Anisotropic Rabi model with a Kerr term: sixth level of a sector

A doublet (σz = ±1, σ₊ = σ₋† = |↑⟩⟨↓|) couples to an untruncated oscillator a. In units of a's quantum,
H = a†a + 1.5σz + 0.2a†²a² + 0.6(aσ₊ + a†σ₋) + 0.2(a†σ₊ + aσ₋).
Enclose the sixth-lowest eigenvalue E among the states that H connects to |0,↑⟩ (no quanta).

Bounds are rounded outwards (lower ones down, upper ones up). Gaps and percentage errors come from the printed numbers.

aσ₋ annihilates |0,↑⟩, and a†σ₋ and a†σ₊ alternately generate |0,↑⟩, |1,↓⟩, |2,↑⟩, |3,↓⟩, |4,↑⟩, …. In this chain d(n) = ⟨n|H|n⟩ and β(n) = ⟨n−1|H|n⟩², counting sites from 0.
|2j,↑⟩: d(2j) = 2j + 1.5 + 0.2(2j)(2j−1) = 0.8j² + 1.6j + 1.5, β(2j) = 0.04(2j).
|2j+1,↓⟩: d(2j+1) = (2j+1) − 1.5 + 0.2(2j+1)(2j) = 0.8j² + 2.4j − 0.5, β(2j+1) = 0.36(2j+1).
Thus d = 1.5, −0.5, 3.9, 2.7, 7.9, 7.5, 13.5, 13.9, … and β = 0, 0.36, 0.08, 1.08, 0.16, 1.8, 0.24, 2.52, ….

For any weight q > 0, a link can lower the energy by at most qψ(n)² + (β/q)ψ(n−1)², by a completed square. So H ≥ diag R, with R(n) = d(n) − q(n) − β(n+1)/q(n+1) and q(0) = 0. For the tail, q(2j) = 0.64(2j) and q(2j+1) = 0.64(2j+1) give
R(2j) = 0.8j² + 1.6j + 1.5 − 0.64(2j) − 0.5625 = 0.8j² + 0.32j + 0.9375,
R(2j+1) = 0.8j² + 2.4j − 0.5 − 0.64(2j+1) − 0.0625 = 0.8j² + 1.12j − 1.2025.
Beyond site 8, R(n) ≥ R(9) = 16.0775 ≥ x = 9.045, so there the pivots of H − x, eliminated inwards by p(n) = d(n) − x − β(n+1)/p(n+1), are at least q(n). From q(9) = 5.76, rounding down:
p(8): 11.655 − 3.24/5.76 → 11.092
p(7): 4.855 − 0.32/11.092 → 4.826
p(6): 4.455 − 2.52/4.826 → 3.932
p(5): −1.545 − 0.24/3.932 → −1.607
p(4): −1.145 + 1.8/1.607 → −0.025
p(3): −6.345 + 0.16/0.025 → 0.055
p(2): −5.145 − 1.08/0.055 → −24.782
p(1): −9.545 + 0.08/24.782 → −9.542
p(0): −7.545 + 0.36/9.542 → −7.508
With five negative pivots, Sylvester's law of inertia allows at most five levels below x, so E ≥ 9.045.

Cutting the chain after site 8 can only raise each level (Ritz). At x = 9.047, rounding up:
p(8): 11.653 → 11.653
p(7): 4.853 − 0.32/11.653 → 4.826
p(6): 4.453 − 2.52/4.826 → 3.931
p(5): −1.547 − 0.24/3.931 → −1.608
p(4): −1.147 + 1.8/1.608 → −0.027
p(3): −6.347 + 0.16/0.027 → −0.421
p(2): −5.147 + 1.08/0.421 → −2.581
p(1): −9.547 + 0.08/2.581 → −9.516
p(0): −7.547 + 0.36/9.516 → −7.509
Six are negative, so E < 9.047.

Likewise, with more digits and enough sites to converge, for levels 1 to 7:
level | uncoupled | lower | upper
1 | −0.5 | −0.6837 | −0.6836
2 | 1.5 | 1.6614 | 1.6615
3 | 2.7 | 2.0878 | 2.0879
4 | 3.9 | 4.4984 | 4.4985
5 | 7.5 | 6.3440 | 6.3441
6 | 7.9 | 9.0460 | 9.0461
7 | 13.5 | 12.1145 | 12.1146
Levels 2 and 3 stay at least 0.426 apart.

Levels 5 to 7 have the mean spacing D ≈ 2.89. Each row is a separate certificate, whose pivots keep more digits than the worked ones.
last site kept | lower (pivots) | upper (chain cut there) | gap/D | time
5 | 9.045 | 9.072 | 0.0093 | 3 ms
6 | 9.0458 | 9.0491 | 0.0011 | 3 ms
7 | 9.046062 | 9.046106 | 1.5e-5 | 4 ms
8 | 9.04608580 | 9.04608676 | 3.3e-7 | 4 ms
9 | 9.0460863389 | 9.0460863411 | 7.6e-10 | 4 ms

The uncertified eigenvector's largest weights are 58% on |4,↑⟩ and 41% on |5,↓⟩, with ⟨a†a⟩ ≈ 4.42 and ⟨σz⟩ ≈ 0.180. Second-order perturbation theory about site 4 gives 7.9 + 0.16/5.2 + 1.8/0.4 ≈ 12.431, which is too high by 117% of D.